16 particles with the Coulomb repulsion 1/r in a periodic 3D cell

16 identical classical particles lie in a periodic cell of volume 16, which is a 2 : 2 : 1 box. They and their images interact by v(r) = 1/r, in a uniform neutralizing background. Enclose e₀, the least value of the energy per particle e.

Bounds, including those on the frustration, are rounded outwards (lower ones down, upper ones up). Gaps come from the printed bounds.

The edges are 3.175, 3.175, 1.587, and the wave exp(2πik·x) with indices (n₁ n₂ n₃) has k² = q/10.079, where q = n₁² + n₂² + 4n₃². Take Ewald's split v = s + w with s = erfc(√π r)/r, and let a hat denote the Fourier transform. Then e = b + ½ Σ s(r) + ½ Σ m ŵ(k). The first sum is over a particle's partners and images, averaged over particles, and the second over k ≠ 0, with m = |Σ exp(2πik·x)|²/256. The constant is b = [−ŝ(0) − w(0)]/2 = −1.5. Both sums are nonnegative, and a particle's own images give 4.36×10⁻⁵, so e₀ ≥ −1.5000.

A Bravais lattice fits if its reciprocal basis has integer indices with determinant ±16. The best found are:
basis | q | first three r (partners) | ½ Σ s | ½ Σ m ŵ | e, at most
(2 2 1) (2 −2 1) (2 2 −1) | 12, 12, 12 | 1.122 (12), 1.587 (6), 1.944 (24) | 0.0263252 | 0.0295338 | −1.4441410
(1 3 0) (2 −2 −1) (2 −2 1) | 10, 12, 12 | 1.012 (4), 1.122 (2), 1.255 (4) | 0.031202 | 0.034254 | −1.43454
(2 −1 −1) (3 2 0) (3 −1 1) | 9, 13, 14 | 0.997 (2), 1.069 (2), 1.073 (2) | 0.032054 | 0.037349 | −1.4305
(1 −2 −1) (2 −2 1) (2 2 −1) | 9, 12, 12 | 1.012 (4), 1.122 (4), 1.286 (4) | 0.0330 | 0.0386 | −1.4284
None of 304 numerical descents beats the first.

Following Delsarte and Yudin, move a function g(x) = Σ g_k cos(2πk·x)/16 from the first sum to the second. Both stay nonnegative if g lies below s summed over images and g_k ≥ −ŵ(k), and the bound rises by [g₀ − g(0)]/2. Linear programs find g, and Taylor bounds on boxes prove the inequality. Gaps are relative to the 0.0559 between b and the upper bound. Unused waves have g_k = 0, so their ½ Σ m ŵ is dropped, which is listed for the best trial on the same scale. The relaxed (dual) optimum can give an unused wave an impossible m ≤ −0.002, and the first with k² < 5.5 is named.
q up to | waves | lower bound | gap | dropped | violated | seconds
2 | 8 | −1.4965 | 94% | 53% | m(0 0 1) = −0.88 | 0.2
6 | 38 | −1.4768 | 58% | 53% | m(2 0 1) = −0.0043 | 0.2
12 | 86 | −1.4648 | 37% | 7.4% | m(3 2 1) = −0.096 | 0.3
24 | 256 | −1.4441703 | 0.052% | under 0.1% | – | 0.6 (second of two passes)
36 | 454 | −1.4441422 | 0.0021% | under 0.1% | – | 0.3 (second of two passes)
So −1.4441422 ≤ e₀ ≤ −1.4441410. The smallest gaps also reflect the solver's tolerance, which tightens from row to row.

Some waves of the best certificate, with m averaged over those related by symmetry (uncertified; 0 means zero within the solvers' tolerance):
indices | number | q | k | ŵ | ŵ + g_k | m, relaxed | m, trial
(1 0 0) | 4 | 1 | 0.315 | 2.35 | 2.30 | 0 | 0
(1 1 0) | 4 | 2 | 0.445 | 0.860 | 0.810 | 0 | 0
(0 0 1) | 2 | 4 | 0.630 | 0.231 | 0.179 | 0 | 0
(1 0 1) | 8 | 5 | 0.704 | 0.135 | 0.0859 | 0 | 0
(2 1 0) | 8 | 5 | 0.704 | 0.135 | 0.0924 | 0 | 0
(1 1 1) | 8 | 6 | 0.772 | 0.0824 | 0.0408 | 0 | 0
(2 0 1) | 8 | 8 | 0.891 | 0.0331 | 0.0034 | 0 | 0
(2 2 0) | 4 | 8 | 0.891 | 0.0331 | 0.00587 | 0 | 0
(2 1 1) | 16 | 9 | 0.945 | 0.0216 | 1.8×10⁻⁵ | 0 | 0
(3 0 0) | 4 | 9 | 0.945 | 0.0216 | 0.0016 | 0 | 0
(3 1 0) | 8 | 10 | 0.996 | 0.0142 | 1.0×10⁻⁵ | 0 | 0
(2 2 1) | 8 | 12 | 1.091 | 0.00635 | 0 | 1 | 1
(3 0 1) | 8 | 13 | 1.136 | 0.00429 | 3.7×10⁻⁶ | 0 | 0
(3 2 0) | 8 | 13 | 1.136 | 0.00429 | 8.6×10⁻⁶ | 0 | 0
(3 1 1) | 16 | 14 | 1.179 | 0.00292 | 2.4×10⁻⁶ | 0 | 0
(0 0 2) | 2 | 16 | 1.260 | 0.00137 | 0 | 1 | 1
(4 0 0) | 4 | 16 | 1.260 | 0.00137 | 0 | 1 | 1
(1 0 2) | 8 | 17 | 1.299 | 0.000943 | 1.2×10⁻⁵ | 0 | 0
(3 2 1) | 16 | 17 | 1.299 | 0.000943 | 0.0017 | 0 | 0
(4 1 0) | 8 | 17 | 1.299 | 0.000943 | 0.00049 | 0 | 0

The infinite bcc crystal has e = −1.44423075. This cell provably frustrates it, by between 8.85×10⁻⁵ and 8.98×10⁻⁵ per particle.